Proving the ground-state spin of a C₈H₈ hydrocarbon with one pentagon as a hopping varies

The molecule is C₈H₈, with the SMILES C=CC1=CC=CC1=C. Its eight carbons, numbered in that order, have one π orbital each, and the eight bonds are 1–2–…–8 and 3–7. The Hamiltonian is H = −Σ tᵢⱼhᵢⱼ + U Σ nᵢ↑nᵢ↓, where hᵢⱼ = Σσ (c†ᵢσ cⱼσ + h.c.) hops along a bond. The hopping tᵢⱼ is 0.9 on 2–3, 3–7, 4–5 and 6–7, and 1.1 on the other bonds, with U = 4.

Let H(λ) be this Hamiltonian with the hopping on 3–4 multiplied by λ. E(S) is the finite model's lowest energy with eight electrons and total spin S. Which spin is lowest at each point of 0.2 ≤ λ ≤ 0.6?

Lower bounds are rounded down, intervals where the spin is proved are rounded inwards, and those that contain a crossing outwards. Percentages come from the printed intervals.

Values on a grid prove nothing in between, but each E is a minimum of functions linear in λ, and so is concave. It therefore lies above the chord through any two lower bounds, between their points, and below the straight line ⟨H(λ)⟩ of any one trial state, whose slope is that state's hopping energy on the scaled bonds per unit λ. The lower bounds below come from verified Cholesky factorizations (the numbers of multiplets are 1764 for S = 0 and 2352 for S = 1; 13 s in all), and the lines from the lowest state at each point, rounded upwards.

λ | E(0) ≥ | line above E(0) | E(1) ≥ | line above E(1) | other spins ≥
0.2 | −3.9669 | −3.8927 − 0.3705λ | −4.0195 | −4.0079 − 0.0574λ | −2.9687
0.325 | −4.0274 | −3.8335 − 0.5963λ | −4.0291 | −3.9973 − 0.0976λ | −2.9759
0.35 | −4.0428 | −3.8186 − 0.6402λ | −4.0316 | −3.9943 − 0.1063λ | −2.9778
0.6 | −4.2545 | −3.6309 − 1.0392λ | −4.0710 | −3.9406 − 0.2172λ | −3.0098

The lines above E(0) from λ = 0.35 and 0.6 meet at λ ≈ 0.47043, at a height of −4.1198. The nearest rival chord, under E(1), is at −4.0506 there and clears both ends too, so S = 0 on that whole interval. Between λ = 0.325 and 0.35, the chord under E(0) minus the line −3.9973 − 0.0976λ above E(1) goes from 0.00162 to −0.01134, which gives S = 1 from 0.325 up to 0.3281. Between λ = 0.35 and 0.325, the chord under E(1) minus the line −3.8186 − 0.6402λ above E(0) goes from 0.01107 to −0.002435, which gives S = 0 from 0.35 down to 0.330. The points were chosen one at a time, each near the middle of a long stretch that was still open. Using every interval's chords and the lines from its two ends, they decide this much:

point added | proved | share of the range left open
0.2 and 0.6 | S = 1 on (0.2, 0.279); S = 0 on (0.399, 0.6) | 30%
0.35 | S = 1 on (0.2, 0.321); S = 0 on (0.331, 0.6) | 2.5%
0.325 | S = 1 on (0.2, 0.3281); S = 0 on (0.3287, 0.6) | 0.15%

The triplet and the singlet cross somewhere in 0.3281 ≤ λ ≤ 0.3287. At λ = 0.325 their lines' slopes are −0.0976 and −0.5963, so raising λ favours the singlet.